An electron around a charged core in a ring with a Robin wall: local-energy bounds

In effective atomic units, H = −½∇² − 1/r acts in the 2D continuum region 0.5 < r < 1, with ∂ψ/∂r = −½ψ at r = 0.5 and ψ = 0 at r = 1. States go as e^(imφ). Bound E, the lowest level with m = −1, from both sides. Levels are counted within that sector.

Bounds, including intermediate ones, are rounded outwards (lower ones down, upper ones up). Gaps and shortfalls come from the printed numbers.

Since −1/r ≥ −2, and the lowest level without it is at least 6.825, E ≥ 4.825.

Put r = 0.5 + ½x and write the radial function as f(x). On 0 < x < 1,
  Hf = [−(2 + 4x + 2x²)f″ − (2 + 2x)f′ − 2x f]/(1 + 2x + x²).
The boundary conditions are f′(0) = −(1/4)f(0) and f(1) = 0. If f > 0 inside, E lies between the extremes of the local energy e = Hf/f (Barta). For e to stay finite, f needs f″(1) = −½f′(1).

Degree 3 allows:
  f = (1 − x)(36 + 27x − 19x²) = 36 − 9x − 46x² + 19x³,
  f′ = −9 − 92x + 57x²,
  f″ = −92 + 114x,
  (1 + 2x + x²)·Hf = 202 + 270x − 184x² − 250x³ − 38x⁴,
  e = (202 + 472x + 288x² + 38x³)/(36 + 99x + 71x² − 11x³ − 19x⁴).
Expand both polynomials in x^j(1 − x)^(4 − j):
j | numerator | denominator | ratio
0 | 202 | 36 | 5.611
1 | 1280 | 243 | 5.267
2 | 2916 | 584 | 4.993
3 | 2838 | 572 | 4.962
4 | 1000 | 176 | 5.682
The denominators are positive, so f has no other zero and e is a weighted mean of the ratios. Rows 3 and 4, rounded outwards, prove 4.961 ≤ E ≤ 5.682. Subdivision sharpens that to 5.111 ≤ E ≤ 5.682, with e least near x = 0.47.

Degree 7 does better:
  f = (1 − x)(3892 + 2919x − 1713x² − 554x³ + 212x⁴ + 43x⁵ − 15x⁶) = 3892 − 973x − 4632x² + 1159x³ + 766x⁴ − 169x⁵ − 58x⁶ + 15x⁷,
  f′ = −973 − 9264x + 3477x² + 3064x³ − 845x⁴ − 348x⁵ + 105x⁶,
  f″ = −9264 + 6954x + 9192x² − 3380x³ − 1740x⁴ + 630x⁵,
  (1 + 2x + x²)·Hf = 20474 + 35838x − 14152x² − 47734x³ − 8140x⁴ + 13314x⁵ + 1784x⁶ − 1354x⁷ − 30x⁸,
  e = (20474 + 56312x + 42160x² − 5574x³ − 13714x⁴ − 400x⁵ + 1384x⁶ + 30x⁷)/(3892 + 10703x + 8017x² − 1061x³ − 2609x⁴ − 87x⁵ + 283x⁶ + 13x⁷ − 15x⁸).
Expand both polynomials in x^j(1 − x)^(8 − j):
j | numerator | denominator | ratio
0 | 20474 | 3892 | 5.260534
1 | 220104 | 41839 | 5.260738
2 | 1009616 | 191914 | 5.260773
3 | 2576482 | 489756 | 5.260746
4 | 3994916 | 759386 | 5.260719
5 | 3849668 | 731764 | 5.260805
6 | 2250384 | 427752 | 5.260955
7 | 729808 | 138736 | 5.260408
8 | 100672 | 19136 | 5.260870
Rows 7 and 6 prove 5.260408 ≤ E ≤ 5.260955. Subdivision sharpens that to 5.260534 ≤ E ≤ 5.260870, with e least at x = 0.

The next level in the sector is Δ ≈ 39.5 higher. Polynomials fitted to flatten e about a numerical solution's energy, checked exactly, give:
degree | lower | upper | gap/Δ | seconds
5 | 5.2568 | 5.2644 | 1.9e-4 | 0.008
7 | 5.260688 | 5.260755 | 1.7e-6 | 0.01
9 | 5.2607204 | 5.2607216 | 3.0e-8 | 0.01

At E ≈ 5.261 the eigenfunction's series begins 1 − 0.25x − 1.19x² + 0.298x³ + 0.196x⁴ − 0.0427x⁵, and f/3892 begins 1 − 0.25x − 1.19x² + 0.298x³ + 0.197x⁴ − 0.0434x⁵. The printed f of degree 7 has ⟨r⟩ ≈ 0.6542, against 0.6542 for the eigenfunction (both uncertified). Its bounds are 8.5e-6 Δ apart, while its mean energy agrees with E to 1e-8 Δ. The comparison bound falls short of the best upper bound by 0.011 Δ (potential's minimum).

Local-energy bounds on the lowest level at four values of m:
m | lower | upper
0 | 4.003 | 4.004
1 | 5.260 | 5.261
2 | 8.994 | 8.995
3 | 15.088 | 15.089
So E lies above the lowest level of m = 0, and below every level of m = 2 and 3.